Delsarte–Yudin bounds for 160 particles on the sphere S²¹ with the Riesz repulsion 1/r⁵

N = 160 classical particles lie on the unit sphere in ℝ²², and r is the chord between two. The energy E sums 1/r⁵ over all 12720 pairs, and E₀ is its minimum.

Bounds are rounded outwards (lower ones down, upper ones up). Gaps come from the printed bounds, and shares of the gap are rounded so that they add up.

With t = x·y = 1 − r²/2, a pair has f(t) = 1/(2 − 2t)^(5/2). The zonal polynomials of S²¹ are P₁ = t, P₂ = (22t² − 1)/21, P₃ = (8t³ − t)/7, P₄ = (208t⁴ − 48t² + 1)/161, … By the addition theorem, each structure factor S_k = 1 + (1/80) Σ_pairs P_k(t) is a sum of squares. For h = Σ c_k P_k,
E = 12800 c₀ − 80 h(1) + Σ_pairs (f − h) + 80 Σ_(k≥1) c_k S_k,
so E₀ ≥ 12800 c₀ − 80 h(1) if h ≤ f and c₁, c₂, … ≥ 0.

Where should h touch f? The uniform moments are ⟨t^j⟩ = 0, 1/22, 0, 1/176, … If S₁ to S_m vanished, a particle's 159 partners would have Σ t^j = 160⟨t^j⟩ − 1 = −1, 69/11, −1, −1/11, … up to j = m. Rule m, the Gauss or Radau quadrature for these sums, puts w partners at each root t of a polynomial. As f's derivatives are nonnegative, its Hermite interpolant there is an h ≤ f. Each has c_k ≥ 0, and proves E₀ ≥ 80 Σ w f. The last column is the rule's own 1 + Σ w P_(m+1)(t), which no real configuration can make negative. All entries are calculated from the unrounded t and w.
m | polynomial | t (w) | f(t) | lower bound | S_(m+1)
1 | 159t + 1 | −0.006 (159) | 0.1740 | 2213 | −6.6
2 | (t + 1)(869t − 29) | −1 (6.1), 0.033 (152.9) | 0.03125, 0.1924 | 2369 | −5.8
3 | 1507t² + 231t − 58 | −0.287 (52.94), 0.134 (106.06) | 0.09403, 0.2533 | 2547.2 | 0.63
At m = 4 the rule needs w = −0.85 at t = −1. Rule 3 has S₅ = 1.4, S₆ = 1.1, S₇ = 0.89, S₈ = 0.98, S₉ = 1.0, and nothing negative up to k = 16, so by duality those degrees add nothing.

For an explicit h of degree 3, round the nodes to −0.3, −0.3, 0.15, 0.15 (doubled where h is tangent). Calculated unrounded and shown to 5 decimals, f's divided differences are
order 0: 0.09174, 0.09174, 0.26539, 0.26539
order 1: 0.17643, 0.38588, 0.78055
order 2: 0.46544, 0.87705
order 3: 0.91467
h = 0.09174 + 0.17643(t + 0.3) + 0.46544(t + 0.3)² + 0.91467(t + 0.3)²(t − 0.15)
= 0.17421 + 0.45569t + 0.87705t² + 0.91467t³
= 0.21408 + 0.57003 P₁ + 0.83718 P₂ + 0.80034 P₃.
Here f − h = (t + 0.3)²(t − 0.15)² f⁽⁴⁾(ξ)/24 ≥ 0, h(1) = 2.4216 and E₀ ≥ 2546.

The best of 59 numerical descents has, numerically, 160 inequivalent sites, with t from −0.503 to 0.268. Its verified energy gives 2547.2 ≤ E₀ ≤ 2561.0. Random positions average 2869.9, so the correlation energy (the amount that the upper bound saves) is 308.9. Relative to the correlation energy, the gap is 113% at degree 1, 62% at 2 and 4.5% at 3.

Of the remaining gap of 13.8, Σ (f − h) supplies 91.1% (all shares are uncertified, and from unrounded values). Here the trial's pairs are assigned to the relaxed optimum's nearest shell in t:
r | partners, relaxed | partners, trial | share of gap
1.316 | 106 | 106.85 | 58.1%
1.605 | 52.9 | 52.15 | 33.0%
The S_k supply 8.9%. Forbidding P_k at degree 3 adds the last column to the relative gap. A 0 means zero within the solvers' tolerance.
k | c_k | relaxed S_k | trial S_k | share of gap | loss
1 | 0.565 | 0 | 1.0×10⁻⁶ | under 0.1% | 496%
2 | 0.817 | 0 | 0.00078 | 0.4% | 108%
3 | 0.777 | 0 | 0.019 | 8.5% | 58%

No slack term can exceed the gap, so a ground state has every r ≥ 0.57 (by interval bounds on the last f − h; the trial's least is 1.210) and S₁ ≤ 13.8/(80c₁) ≤ 0.31, or |Σx| ≤ 7.1.